Shooting with a truncated series for a Coulomb-plus-quadratic potential on the half-line

(a) A particle on the half-line x > 0, with ψ(0) = 0, has H = −d²/dx² + V with V = x²/4 − 16/x (ħ²/2m = 1). E₀ is its lowest energy. Enclose E₀ with a few terms of a Taylor series.
(b) As in (a), with V = 9x² − 16/x.

Bounds are rounded outwards (lower ones down, upper ones up). Gaps and percentages come from the rounded numbers as printed.

(a) Writing ψ = xf(x) makes f a radial function in 3 dimensions, with ∇²f = f″ + 2f′/x and weight x².

Solve (H − E)Pφ = 0 by a series P = Σcₙxⁿ with c₀ = 1, and cut it off, leaving (H − E)Pφ = Rφ. If P > 0 and R ≥ 0, Barta's inequality gives E₀ ≥ E. If R ≤ 0 up to a first zero of P, then Pφ cut off there is a trial state, and E₀ ≤ E.

With E = −64 and φ = e^(−8x), n(n + 1)cₙ = (16n − 16)cₙ₋₁ + (1/4)cₙ₋₄. So c₁ = 0/2 = 0 and c₂ = 0/6 = 0. Stopping there,
  P = 1 > 0
  R = x²/4 ≥ 0
so E₀ ≥ −64.

With E = −639/10 and φ = e^(−7x), n(n + 1)cₙ = (14n − 16)cₙ₋₁ + (149/10)cₙ₋₂ + (1/4)cₙ₋₄. So c₁ = (−2)/2 = −1, c₂ = (−12 + 149/10)/6 = 29/60 and c₃ = (377/30 − 149/10)/12 = −7/36. Stopping there,
  P(2) = 1 − 2 + 29/15 − 14/9 < 0
  −R = 7x⁵/144 − 29x⁴/240 + 1133x³/360 + 587x²/1800 = (7/144)x³(x − 87/70)² + 309671x³/100800 + 587x²/1800 ≥ 0 up to x = 2
so E₀ ≤ −639/10 = −63.9.

So −64.000 ≤ E₀ ≤ −63.900, a gap of 0.16% of the kinetic energy (64.0). Numerically (uncertified) E₀ ≈ −63.9883. On the same scale the lower bound misses it by 0.018%, and the upper by 0.14%.

(b) With E = −191/3 and φ = e^(−19x/2), n(n + 1)cₙ = (19n − 16)cₙ₋₁ − (319/12)cₙ₋₂ + 9cₙ₋₄. So c₁ = 3/2, c₂ = (33 − 319/12)/6 = 77/72 and c₃ = (3157/72 − 319/8)/12 = 143/432. Stopping there,
  P = 143x³/432 + 77x²/72 + 3x/2 + 1 > 0
  R = 143x⁵/48 + 77x⁴/8 + 24367x³/5184 + 373x²/864 ≥ 0
so E₀ ≥ −191/3 > −63.667.

With E = −127/2 and φ = e^(−8x), n(n + 1)cₙ = (16n − 16)cₙ₋₁ − (1/2)cₙ₋₂ + 9cₙ₋₄. So c₁ = 0/2 = 0, c₂ = (−1/2)/6 = −1/12 and c₃ = (−8/3)/12 = −2/9. Stopping there,
  P(2) = 1 − 1/3 − 16/9 < 0
  −R = 2x⁵ + 3x⁴/4 − x³/9 + 13x²/8 = 2x³(x + 3/16)² + x²(13/8 − 209x/1152) ≥ 0 up to x = 2
so E₀ ≤ −127/2 = −63.5.

So −63.667 ≤ E₀ ≤ −63.500, a gap of 0.26% of the kinetic energy (64.8). Numerically (uncertified) E₀ ≈ −63.5829. On the same scale the lower bound misses it by 0.13%, and the upper by 0.13%.